The transverse-field Ising model on an open chain of 14, at Γ = 3

With Pauli matrices on 14 sites, H = C − Γ Σ Xᵢ and C = Σ J ZᵢZⱼ over 13 bonds:
J = 1 on 1–2, 2–3, 3–4, 4–5, 5–6, 6–7, 7–8, 8–9, 9–10, 10–11, 11–12, 12–13, 13–14
Bound the lowest energy E₀.

Bounds are rounded outwards (lower ones down, upper ones up), and the values g(b) are rounded down before they are summed. Errors come from the printed bounds.

C is least, −13, in 2 configurations, such as {1,3,5,7,9,11,13} down. So −13 − 14×3 = −55 ≤ E₀ ≤ −42, the energy with every X = 1. Give each site half of its bonds' energy, of size at most ½Σ|J|. Xᵢ anticommutes with that, so E₀ ≥ −2×√(3² + 0.5²) − 12×√(3² + 1²) ≥ −44.031.

No off-diagonal element is positive, so E₀ ≥ min Hψ/ψ over configurations, for any ψ > 0 (Barta). Take ψ = r^(C/2) with r = 0.849. If flipping site i raises C by 2bᵢ, then Hψ/ψ = Σ g(bᵢ) with g(b) = −b/2 − 3×0.849ᵇ, which is at least −3.163 at b = 2, −3.047 at 1, −3 at 0, −3.034 at −1, −3.163 at −2. The worst configuration at each value of C:
C | configurations | down spins of the worst | Hψ/ψ
−13 | 2 | {1,3,5,7,9,11,13} | 12g(2) + 2g(1) ≥ −44.05
−11 | 26 | {2,4,6,8,10,12} | 11g(2) + g(1) + g(0) + g(−1) ≥ −43.874
−9 | 156 | {1,3,5,7,9,11} | 10g(2) + g(1) + g(0) + g(−1) + g(−2) ≥ −43.874
−7 | 572 | {2,4,6,8,10} | 9g(2) + g(1) + g(0) + g(−1) + 2g(−2) ≥ −43.874
−5 | 1430 | {1,3,5,7,9} | 8g(2) + g(1) + g(0) + g(−1) + 3g(−2) ≥ −43.874
−3 | 2574 | {2,4,6,8} | 7g(2) + g(1) + g(0) + g(−1) + 4g(−2) ≥ −43.874
−1 | 3432 | {1,3,5,7} | 6g(2) + g(1) + g(0) + g(−1) + 5g(−2) ≥ −43.874
1 | 3432 | {2,4,6} | 5g(2) + g(1) + g(0) + g(−1) + 6g(−2) ≥ −43.874
3 | 2574 | {1,3,5} | 4g(2) + g(1) + g(0) + g(−1) + 7g(−2) ≥ −43.874
5 | 1430 | {2,4} | 3g(2) + g(1) + g(0) + g(−1) + 8g(−2) ≥ −43.874
7 | 572 | {1,3} | 2g(2) + g(1) + g(0) + g(−1) + 9g(−2) ≥ −43.874
9 | 156 | {2} | g(2) + g(1) + g(0) + g(−1) + 10g(−2) ≥ −43.874
11 | 26 | {1} | g(1) + g(0) + g(−1) + 11g(−2) ≥ −43.874
13 | 2 | {} | 2g(−1) + 12g(−2) ≥ −44.024
So Barta's bound is E₀ ≥ −44.05.

The eigenvector certifies −43.08985 ≤ E₀ ≤ −43.08984. It has mean X ≈ 0.97, and weight ≈ 0.0011 on the 2 minima of C. Optimized Barta and Rayleigh bounds, with sizes counted after symmetry, and errors from that upper end relative to the 1.08984 that it gains below −42:
  log ψ ∝ C (1 parameter): −44.032 (86%) and −43.0827 (0.66%)
  a weight per bond (7 parameters): −44.020 (85%) and −43.0827 (0.66%)
  + ZᵢZⱼ at distance 2 (13 parameters, 0.4 s): −43.233 (13%) and −43.08966 (0.017%)
  + all ZᵢZⱼ (49 parameters, 2 s): −43.105 (1.4%) and −43.08984 (<0.01%)
Minimizing ⟨H⟩ subject only to ⟨O†O⟩ ≥ 0 needs no enumeration. It gives −43.105 (1.4%; 154 moments) with O spanned by 1 and single Paulis, −43.105 (1.4%; 268 moments) with bond ZZ too and −43.08989 (<0.01%; 1378 moments, 1 s) with all bond strings.

The two simple lower bounds at other fields, each retuned:
Γ | anticommutation ≥ | r | Barta ≥ | E₀ ≤
0.25 | −13.49 | 0.346 | −13.54 | −13.25
1 | −19.21 | 0.642 | −19.24 | −17.47
10 | −140.63 | 0.9513 | −140.63 | −140.32